Freezing one spin at a time: a lower bound for 1,5-naphthyridine in the Hubbard model

The molecule is C₈H₆N₂, with the SMILES c1cnc2cccnc2c1. Its 10 heavy atoms, numbered in that order, have one π orbital each, and the 11 bonds are 1–2–…–10, 1–10 and 4–9. The Hamiltonian is H = −t Σ hᵢⱼ + Σ εᵢnᵢ + U Σ nᵢ↑nᵢ↓, where hᵢⱼ = Σσ (c†ᵢσ cⱼσ + h.c.) hops along a bond. Here t = 1 and U = 4, so energies are in units of t. The site energy εᵢ is −0.5 on nitrogens 3 and 8, and 0 elsewhere.

We bound E₀, the lowest energy of this finite lattice model with 10 π electrons, from below using only 10×10 matrices.

Bounds are rounded outwards (lower ones down, upper ones up), unless marked “about”. Gaps and percentages come from the printed numbers.

The Hückel levels are −2.410, −1.746, −1.430, −1, −0.807, 0.450, 1, 1.141, 1.577 and 2.226, so 10 free electrons close a shell below a gap of 1.257. Minimizing the one-body part and the interaction separately gives about −14.79. From above, the best determinant found, which breaks spin symmetry with |n↑ − n↓| up to 0.77, gives −6.138 and a Lanczos vector of spin 0 over 63,504 determinants gives E₀ ≤ −7.406, a correlation energy of 1.268.

Every multiplet has a state with five electrons of each spin. Write H = H↑ + H↓, where H↑ has the up spins' one-body terms and half of the interaction. The down electrons don't move in H↑ (a Falicov–Kimball model), so its minimum is found by freezing them on five atoms, raising those by 2, and filling the lowest five levels. H↓ has the same minimum. There are 252 patterns, in 126 symmetry classes, and all were bounded in interval arithmetic in 0.01 s. These are the lowest eight and the highest two. A bond is cut if just one of its ends holds a frozen electron.

frozen on | equivalent patterns | bonds cut | moving electrons there | energy ≥
{2, 4, 5, 7, 10} | 2 | 9 | 0.96 | −4.2080
{1, 2, 5, 7, 9} | 2 | 9 | 0.96 | −4.1789
{1, 3, 5, 7, 9} | 2 | 11 | 0.97 | −4.1664
{1, 4, 5, 7, 9} | 2 | 8 | 1.02 | −4.0250
{2, 4, 5, 7, 9} | 2 | 8 | 1.04 | −4.0042
{1, 2, 4, 7, 9} | 2 | 8 | 1.00 | −3.9691
{1, 2, 4, 6, 9} | 2 | 8 | 0.97 | −3.9603
{1, 2, 4, 5, 7} | 2 | 7 | 1.11 | −3.9500
{4, 5, 6, 7, 8} | 2 | 3 | 1.63 | −3.0216
{3, 5, 6, 7, 8} | 2 | 4 | 1.69 | −3.0202

With {2, 4, 5, 7, 10} frozen, the filled levels are −1.813, −1.213, −0.746, −0.524 and 0.087, and the next is 1.660. Before rounding, the filled levels add up to the table's first energy, so E₀ ≥ 2×(−4.2080) = −8.4160. That closes 86% of the distance from −14.79 to the upper bound and leaves 80% of the correlation energy.

Nothing yet makes the frozen and the moving electrons share one density, as the two spins do at Sᶻ = 0 in any multiplet. Adding Σ wᵢ(nᵢ↑ − nᵢ↓) to H↑ and subtracting it from H↓ leaves H unchanged, and keeps the halves mirror images. A moving electron now pays wᵢ and a frozen one −wᵢ. The table gives mean densities per spin and atom for the pattern above, each rounded on its own, and tuned values of w, with w₁ = 0.

equivalent atoms | frozen | moving | trial state | w
1, 6 | 0 | 0.79 | 0.50 | 0
2, 7 | 1 | 0.18 | 0.49 | 0.06
3, 8 | 0 | 0.85 | 0.52 | 0.42
4, 9 | 1/2 | 0.49 | 0.49 | −0.02
5, 10 | 1 | 0.18 | 0.50 | 0.01

lowest patterns now | bonds cut | filled levels' sum ≥ | Σw over the pattern | energy ≥
{1, 3, 5, 7, 8} | 8 | −3.2394 | 0.91 | −4.1494
{1, 3, 5, 7, 9} | 11 | −3.6761 | 0.47 | −4.1461
{1, 3, 5, 8, 9} | 9 | −3.3153 | 0.83 | −4.1453
{1, 3, 4, 6, 8} | 9 | −3.3149 | 0.82 | −4.1349
{2, 3, 5, 8, 10} | 8 | −3.1610 | 0.92 | −4.0810
{1, 3, 5, 6, 8} | 8 | −3.1521 | 0.85 | −4.0021

So E₀ ≥ 2×(−4.1494) = −8.2988, and the gap shrinks by 12%, to 70% of the correlation energy. For other U and electron numbers N the same steps give:

U | N | a lowest pattern at w = 0 | bonds cut | E₀ ≥ | with tuned w | E₀ ≤ (determinant)
−4 | 10 | {1, 3, 4, 6, 8} | 9 | −28.416 | −28.330 | −26.297
0.5 | 10 | {2, 4, 5, 7, 10} | 9 | −13.675 | −13.595 | −13.524
2 | 10 | {2, 4, 5, 7, 10} | 9 | −10.908 | −10.742 | −9.750
8 | 10 | {2, 4, 5, 7, 10} | 9 | −5.923 | −5.679 | −3.700
16 | 10 | {2, 4, 5, 7, 10} | 9 | −4.142 | −3.616 | −2.368
4 | 8 | {1, 5, 6, 7} | 4 | −9.872 | −9.583 | −7.484
4 | 12 | {1, 4, 5, 6, 7, 9} | 6 | −2.692 | −2.050 | 0.026